Ground-state bootstrap of two capacitively coupled Josephson junctions

Superconducting islands 1 and 2 and the ground, 0, are joined by the junctions 1–0 and 1–2 (area 0.75). A junction of the default area, 1, has capacitance C and Josephson energy 0.5, in units of e²/2C. A further capacitance C joins each of 1–0 and 2–0. H = 4nᵀc⁻¹n + V, where c is the capacitance matrix in units of C, nⱼ = −i ∂/∂φⱼ counts Cooper pairs, with no cut-off, and
  V = −0.5 cos φ₁ − 0.375 cos(φ₁ − φ₂).
Bound the ground energy E₀ on both sides.

Bounds, including derived ones, are rounded outwards (lower ones down, upper ones up). Gaps and growth factors come from the printed numbers, and keep two significant digits.

Here c = [2.75, −0.75; −0.75, 1.75], so the charging energy is (28n₁² + 24n₁n₂ + 44n₂²)/17. The ground state is invariant under (φ₁, φ₂) → (−φ₁, −φ₂). For an angle θ, write i[H, θ] = 2κm with [θ, m] = i, and V′ = i[m, V]. The stationarity of m sin tθ is the recursion 2κt⟨m cos tθ m⟩ = ⟨V′ sin tθ⟩ − ½κt³⟨cos tθ⟩. For instance, at t = 1:
  θ = φ₁: κ = 28/17, m = (7n₁ + 3n₂)/7, V′ = (7 sin φ₁ + 3 sin(φ₁ − φ₂))/14
    ⟨m cos θ m⟩ = (119 − 392⟨cos φ₁⟩ + 51⟨cos φ₂⟩ − 119⟨cos 2φ₁⟩ − 51⟨cos(2φ₁ − φ₂)⟩)/1568
  θ = φ₁ − φ₂: κ = 48/17, m = (n₁ − 2n₂)/3, V′ = (4 sin φ₁ + 9 sin(φ₁ − φ₂))/24
    ⟨m cos θ m⟩ = (153 + 68⟨cos φ₂⟩ − 1152⟨cos(φ₁ − φ₂)⟩ − 68⟨cos(2φ₁ − φ₂)⟩ − 153⟨cos(2φ₁ − 2φ₂)⟩)/4608

For a real periodic F, H is the local energy ε = (H exp F)/exp F plus a positive form in the operators ∂ⱼ − ∂ⱼF. Take
  F = 0.24 cos φ₁ + 0.12 cos(φ₁ − φ₂)
  ∂₁F = −0.24 sin φ₁ − 0.12 sin(φ₁ − φ₂)
  ∂₂F = 0.12 sin(φ₁ − φ₂)
  ε = (−5760 − 8900 cos φ₁ − 2304 cos φ₂ + 4032 cos 2φ₁ − 3075 cos(φ₁ − φ₂) + 2304 cos(2φ₁ − φ₂) + 1728 cos(2φ₁ − 2φ₂))/85000
A sum of squares proves ε ≥ −0.22, so E₀ ≥ −0.22. With more harmonics,
  F = 0.29 cos φ₁ + 0.01 cos φ₂ − 0.01 cos 2φ₁ + 0.13 cos(φ₁ − φ₂)
  ε = (−7954 − 1296 cos φ₁ − 816 cos φ₂ + 287 cos 2φ₁ + 382 cos(φ₁ + φ₂) − 849 cos(φ₁ − φ₂) + 11 cos 2φ₂ − 812 cos 3φ₁ − 12 cos(2φ₁ + φ₂) + 3028 cos(2φ₁ − φ₂) + 208 cos(φ₁ − 2φ₂) + 28 cos 4φ₁ − 208 cos(3φ₁ − φ₂) + 2028 cos(2φ₁ − 2φ₂))/85000
Now ε ≥ −0.171, so E₀ ≥ −0.171.

At level L, an operator O combines products of up to L of V's exponentials, and of up to L − 1 with one nⱼ. Every state has ⟨O†O⟩ ≥ 0, and the ground state is stationary and has ⟨O†[H, O]⟩ ≥ 0 too. The least and greatest ⟨H⟩ that they allow bound E₀, by exactly checked semidefinite duals. The gap is from the lower bound to the best trial energy, relative to the energy gained from V, −E₀ ≈ 0.0981.

L | operators | lower, from ⟨O†O⟩ alone | lower | upper | gap | seconds
1 | 7 | −0.1747 | −0.1099 | none | 0.12 | 0.04
2 | 23 | −0.0995 | −0.098145 | 1.0023 | 2.9×10⁻⁴ | 0.1
3 | 51 | −0.098137 | −0.0981162953 | 0.6502 | 2.3×10⁻⁸ | 0.8

Trial states give E₀ ≤ −0.0752 (a product state) and E₀ ≤ −0.0981162930 (all |nⱼ| ≤ 15). The bootstrap's upper bound can't pass about 0.44, the ground energy with n shifted by (0, 0.5), whose commutators are the same. With constraints left out at level 2:

restriction | lower | distance from the best trial energy grows by
no exponential multiplies an nⱼ | −0.0995 | ×48
only multiples of one term's angle | −0.09832 | ×7.1
⟨O†[H, O]⟩ ≥ 0 only at level 1, stationarity kept | −0.0993 | ×41
no new operator uses φ₁ | −0.1051 | ×240
no new operator uses φ₁ − φ₂ | −0.1011 | ×100

The constraints bound other means too. The last two columns are uncertified.

mean of | certified at level 2, with ⟨H⟩ ≤ the trial energy | an optimum of ⟨O†O⟩ ≥ 0 at level 1 | product state
cos φ₁ | [0.2821, 0.2852] | 0.42 | 0.29
cos(φ₁ − φ₂) | [0.1319, 0.1335] | 0.25 | 0.012
n₁² | [0.04947, 0.05041] | 0.061 | 0.044
n₁n₂ | [−0.00863, −0.00842] | −0.011 | 0 within 10⁻⁴
n₂² | [0.00888, 0.00912] | 0.018 | 0.00088

O = −sin φ₁ has zero mean, ⟨O[H, O]⟩ ≤ 0.85 and ⟨O²⟩ ≥ 0.484, so E₁ − E₀ ≤ 1.757 (diagonalization gives 1.688). Second-order perturbation theory gives −0.10080, which is provably too low.